Single positivity conditions for spinless fermions on a sawtooth ring of three triangles

The c are fermion operators, and n = c†c. There are N particles. Enclose the lowest eigenvalue E₀ of
  (a) H = 2n₁n₂ + 2n₁n₃ + 2n₁n₅ + 2n₁n₆ + 2n₂n₃ + 2n₃n₄ + 2n₃n₅ + 2n₄n₅ + 2n₅n₆ − (c†₁c₂ + c†₁c₃ + c†₁c₅ + c†₁c₆ + c†₂c₃ + c†₃c₄ + c†₃c₅ + c†₄c₅ + c†₅c₆ + h.c.); N = 3
  (b) H = 6n₁n₂ + 8n₁n₃ + 8n₁n₅ + 6n₁n₆ + 6n₂n₃ + 6n₃n₄ + 8n₃n₅ + 6n₄n₅ + 6n₅n₆ − (c†₁c₂ − c†₁c₃ − c†₁c₅ + c†₁c₆ + c†₂c₃ + c†₃c₄ − c†₃c₅ + c†₄c₅ + c†₅c₆ + h.c.); N = 4

Bounds are rounded outwards (lower ones down, upper ones up). Percentages come from the rounded numbers as printed.

(a) H is unchanged by complex conjugation and the site permutations (1 3 5)(2 4 6) and (1 3)(4 6). Average the ground state over the group that these generate, and write ≃ between operators that then have equal means. Then H ≃ −12c†₁c₂ − 6c†₁c₃ + 12n₁n₂ + 6n₁n₃. The aim is to write this as a constant plus positive multiples of operators P with ⟨P⟩ ≥ 0. Below, |A|² is A†A. The standard conditions D, Q and G are A†A for A made of cc, c†c† and c†c, while T1 and T2 are A†A + AA† for ccc and c†cc.

With inequalities on single sites and bonds, the operators are
  P₁ = n₁n₂ (D)
  P₂ = (1 − n₁)(1 − n₂) = 1 − n₁ − n₂ + n₁n₂ (Q)
  P₃ = |n₁(1 − n₂) − c†₁c₂|² = n₁ + n₂ − 2n₁n₂ − (c†₁c₂ + h.c.) ≃ n₁ + n₂ − 2c†₁c₂ − 2n₁n₂
  P₄ = n₁n₃ (D)
  P₅ = (1 − n₁)(1 − n₃) = 1 − n₁ − n₃ + n₁n₃ ≃ 1 − 2n₁ + n₁n₃ (Q)
  P₆ = |n₁(1 − n₃) − c†₁c₃|² = n₁ + n₃ − 2n₁n₃ − (c†₁c₃ + h.c.) ≃ 2n₁ − 2c†₁c₃ − 2n₁n₃
Then H ≃ 18P₁ + 6P₂ + 6P₃ + 9P₄ + 3P₅ + 3P₆ − 9, so E₀ ≥ −9.

Allowing triangles too, the new operators are
  P₇ = Σn − 3 ≃ −3 + 3n₁ + 3n₂ (mean 0)
  P₈ = |c†₁ + 2c†₂ + c†₃|² = 6 − n₁ − 4n₂ − n₃ − (2c†₁c₂ + c†₁c₃ + 2c†₂c₃ + h.c.) ≃ 6 − 2n₁ − 4n₂ − 8c†₁c₂ − 2c†₁c₃
  P₉ = n₁n₂n₃ + (1 − n₁)(1 − n₂)(1 − n₃) = 1 − n₁ − n₂ − n₃ + n₁n₂ + n₁n₃ + n₂n₃ ≃ 1 − 2n₁ − n₂ + 2n₁n₂ + n₁n₃ (T1)
Then 2H ≃ 6P₄ + 3P₆ + 8P₇ + 3P₈ + 12P₉ − 6, so E₀ ≥ −3.

For an upper bound, fill the orthogonal orbitals (1, 1, 1, 1, 1, 1), (−1, 0, 1, 3, 0, −3) and (0, 2, 0, −1, 0, −1). Then γᵢⱼ = ⟨c†ᵢcⱼ⟩ is the sum of vᵢvⱼ/|v|² over the orbitals v, so γ₁₁ = γ₃₃ = 13/60, γ₂₂ = 5/6, γ₄₄ = γ₆₆ = 47/60, γ₅₅ = γ₁₂ = γ₁₅ = γ₂₃ = γ₃₅ = γ₄₅ = γ₅₆ = 1/6, γ₁₃ = 7/60, γ₁₆ = γ₃₄ = 19/60. By Wick's theorem, ⟨nᵢnⱼ⟩ = γᵢᵢγⱼⱼ − γᵢⱼ², so ⟨n₁n₂⟩ = ⟨n₂n₃⟩ = 11/72, ⟨n₁n₃⟩ = 1/30, ⟨n₁n₅⟩ = ⟨n₃n₅⟩ = 1/120, ⟨n₁n₆⟩ = ⟨n₃n₄⟩ = 5/72, ⟨n₄n₅⟩ = ⟨n₅n₆⟩ = 37/360. This gives −12·(1/6) − 2·(7/60) − 4·(19/60) = −7/2 from the hopping and 4·(11/72) + 2·(1/30) + 4·(1/120) + 4·(5/72) + 4·(37/360) = 7/5 from the interaction. So ⟨H⟩ = −21/10 = −2.1.

Hence −3 ≤ E₀ ≤ −2.1, a gap of 26% of the energy that the trial state gains by hopping (3.5). Numerically (uncertified) E₀ ≈ −2.5176, so the lower bound has 54% of the slack.

(b) Average as before. Then H ≃ −12c†₁c₂ + 6c†₁c₃ + 36n₁n₂ + 24n₁n₃.

With inequalities on single sites and bonds, the operators are
  P₁ = Σn − 4 ≃ −4 + 3n₁ + 3n₂ (mean 0)
  P₂ = (1 − n₁)(1 − n₂) = 1 − n₁ − n₂ + n₁n₂ (Q)
  P₃ = |2n₁(1 − n₂) − c†₁c₂|² = 4n₁ + n₂ − 5n₁n₂ − (2c†₁c₂ + h.c.) ≃ 4n₁ + n₂ − 4c†₁c₂ − 5n₁n₂
  P₄ = n₁n₃ (D)
  P₅ = (1 − n₁)(1 − n₃) = 1 − n₁ − n₃ + n₁n₃ ≃ 1 − 2n₁ + n₁n₃ (Q)
  P₆ = |n₁(1 − n₃) + c†₁c₃|² = n₁ + n₃ − 2n₁n₃ + (c†₁c₃ + h.c.) ≃ 2n₁ + 2c†₁c₃ − 2n₁n₃
Then 2H ≃ 32P₁ + 102P₂ + 6P₃ + 45P₄ + 15P₅ + 6P₆ + 11, so E₀ ≥ 11/2 = 5.5.

Allowing triangles too, the new operators are
  P₇ = |3n₁(1 − n₂) − c†₁c₂|² = 9n₁ + n₂ − 10n₁n₂ − (3c†₁c₂ + h.c.) ≃ 9n₁ + n₂ − 6c†₁c₂ − 10n₁n₂
  P₈ = |5n₁(1 − n₂) − c†₁c₂|² = 25n₁ + n₂ − 26n₁n₂ − (5c†₁c₂ + h.c.) ≃ 25n₁ + n₂ − 10c†₁c₂ − 26n₁n₂
  P₉ = n₁n₂n₃ + (1 − n₁)(1 − n₂)(1 − n₃) = 1 − n₁ − n₂ − n₃ + n₁n₂ + n₁n₃ + n₂n₃ ≃ 1 − 2n₁ − n₂ + 2n₁n₂ + n₁n₃ (T1)
  P₁₀ = |c₁ + c₃ + c₅|² = n₁ + n₃ + n₅ + (c†₁c₃ + c†₁c₅ + c†₃c₅ + h.c.) ≃ 3n₁ + 6c†₁c₃
Then 32H ≃ 370P₁ + 396P₂ + 39P₇ + 15P₈ + 768P₉ + 32P₁₀ + 316, so E₀ ≥ 79/8 = 9.875.

For an upper bound, take the product (unnormalized; a ket lists its sites' occupations, and its own creation operators stand in the order of those sites):
  5|110⟩ + |101⟩ + 5|011⟩ on sites 1, 2 and 3, with ⟨c†₁c₂⟩ = ⟨c†₂c₃⟩ = 5/51, ⟨c†₁c₃⟩ = −25/51, ⟨n₁n₂⟩ = ⟨n₂n₃⟩ = 25/51, ⟨n₁n₃⟩ = 1/51, ⟨n₁⟩ = ⟨n₃⟩ = 26/51
  |110⟩ + 7|101⟩ + |011⟩ on sites 4, 5 and 6, with ⟨c†₄c₅⟩ = ⟨c†₅c₆⟩ = 7/51, ⟨n₅⟩ = 2/51, ⟨n₆⟩ = ⟨n₄⟩ = 50/51, ⟨n₄n₅⟩ = ⟨n₅n₆⟩ = 1/51
The blocks are created one after another. Between two of them, hopping has mean 0, and densities are independent. This gives −4·(5/51) + 2·(−25/51) − 4·(7/51) = −98/51 from the hopping and 12·(25/51) + 20·(1/51) + 16·(26/51)·(2/51) + 12·(26/51)·(50/51) = 32752/2601 from the interaction. So ⟨H⟩ ≤ 10.6706.

Hence 9.875 ≤ E₀ ≤ 10.6706, a gap of 41% of the energy that the trial state gains by hopping (1.922). Numerically E₀ ≈ 10.5497, so the lower bound has 85% of the slack.